A moment hierarchy for spins 3/2 on a fullerene cage of 12 pentagons and 6 hexagons

All 32 sites have spin s = 3/2. H = Σ J Sᵢ·Sⱼ over 48 bonds:
J = 1 on the path 1–2–…–32, 1–5, 1–8, 2–10, 3–31, 4–18, 6–16, 7–14, 9–13, 11–30, 12–24, 15–23, 17–21, 19–32, 20–27, 22–26, 25–29, 28–32
It has 1.8×10¹⁹ states and 12 site symmetries. Enclose its ground-state energy E₀.

Bounds are rounded outwards (lower ones down, upper ones up). Gaps and percentages come from the printed bounds.

Luttinger–Tisza. As a matrix, J + diag(μ) ⪰ 0 for μ = 2 on {1,7,9,20,26,28}, 2.37 on {2,5,6,10,13,14,19,21,22,25,29,32}, 2.74 on {3,4,11,12,15,16,17,18,23,24,30,31} and 2.27 on {8,27}. Then H + ½Σ μSᵢ² is a sum of squares, and E₀ ≥ −½Σ μ s(s+1) = −½(6×2×3.75 + 12×2.37×3.75 + 12×2.74×3.75 + 2×2.27×3.75) ≥ −145.99. With s² instead, unentangled states have ⟨H⟩ ≥ −87.60.

Or split H into solvable pieces and their symmetry images, and add up the minima. S(A) sums the spins on the sites A:
  0.5 S₁·S(2,5,8) ≥ −0.5×(3/2)×(9/2 + 1) = −4.125 [6 images]
  0.5 S₂·S(1,3,10) ≥ −0.5×(3/2)×(9/2 + 1) = −4.125 [12 images]
  0.5 S₃·S(2,4,31) ≥ −0.5×(3/2)×(9/2 + 1) = −4.125 [12 images]
  0.5 S₈·S(1,7,9) ≥ −0.5×(3/2)×(9/2 + 1) = −4.125; likewise S₂₇·S(20,26,28)
Pairs in several pieces get their full J: 2×0.5 = 1 on 1–2, 1–8, 2–3, 2–10, 3–4, 3–31 (and pairs equivalent by symmetry). So E₀ ≥ −6×4.125 − 12×4.125 − 12×4.125 − 2×4.125 = −132. Luttinger–Tisza's optimum would make 0.5 S₃·S(2,4,31) ≈ −5.12, below its minimum.

Matrix-product states of spin 0 keeping 10, 30, 100 and 300 multiplets (170 s) certify E₀ ≤ −99.42, −103.86, −105.52 and −106.03. From below, minimize ⟨H⟩ over moments that obey ⟨O†O⟩ ≥ 0 for O in a growing span of operators, and two commutator conditions that any ground state meets. Quadratics are Sᵢ·Sⱼ, Sᵢ×Sⱼ and the symmetric traceless tensors SᵢᵃSⱼᵇ (also with i = j). Gaps are relative to the best trial energy, −106.03:
  the identity and the 32 spins, which is Luttinger–Tisza with the best μ (52 moments, <0.1 s): E₀ ≥ −145.61, gap 37%
  + quadratics on the 48 bonds (540 moments, 0.4 s): E₀ ≥ −112.13, gap 5.8%
  + quadratics on 144 pairs within distance 2 (2757 moments, 14 s): E₀ ≥ −111.47, gap 5.1%
  + ⟨[H, Sᵢ·Sⱼ×Sₖ]⟩ = 0 on connected sites (2757 moments, 13 s): E₀ ≥ −111.46, gap 5.1%
  + ⟨[O†, [H, O]]⟩ ≥ 0 on bonds (2757 moments, 13 s): E₀ ≥ −111.45, gap 5.1%
So −3.483 ≤ E₀/32 ≤ −3.313. Entanglement gains at least −87.6 + 106.03 = 18.43, and the enclosure's width, 5.42, is 29% of that.

The quadratics gain 34.14 in reaching −111.47. That bound falls to −114.39 (9% of the gain lost) without Sᵢ·Sⱼ, falls to −136.36 (73% of the gain lost) without Sᵢ×Sⱼ and barely changes without the tensors.

Uncertified mean ⟨Sᵢ·Sⱼ⟩ in the last relaxation (trial state in brackets), for 90 of the 496 pairs:
  distance 1: −2.09 (−1.87) on 12 pairs like 1–2, −2.23 (−2.12) on 6 pairs like 1–8, −2.36 (−2.27) on 12 pairs like 2–3, −2.46 (−2.36) on 6 pairs like 2–10, −2.33 (−2.34) on 6 pairs like 3–4, −2.66 (−2.58) on 6 pairs like 3–31
  distance 2: 0.60 (0.44) on 12 pairs like 1–3
  distance 3: −0.64 (−0.41) on 12 pairs like 1–11
  distance 4: 0.49 (0.25) on 12 pairs like 1–12
  distance 5: 0.15 (0.10) on 6 pairs like 1–20
The pieces' gap of 24% arises as the trial state's unrounded correlations give 0.5 S₁·S(2,5,8) ≈ −2.9 against −4.125, 0.5 S₂·S(1,3,10) ≈ −3.25 against −4.125, 0.5 S₃·S(2,4,31) ≈ −3.59 against −4.125 and 0.5 S₈·S(1,7,9) ≈ −3.19 against −4.125.

With ⟨H⟩ at most the trial energy, quadratics and commutators certify that in any ground state ⟨Sᵢ·Sⱼ⟩, averaged over the 12 pairs like 1–2, is in [−2.69, −0.9], out of [−3.75, 2.25]. Likewise S(S+1) ≤ 73.8, so the total spin is at most 8.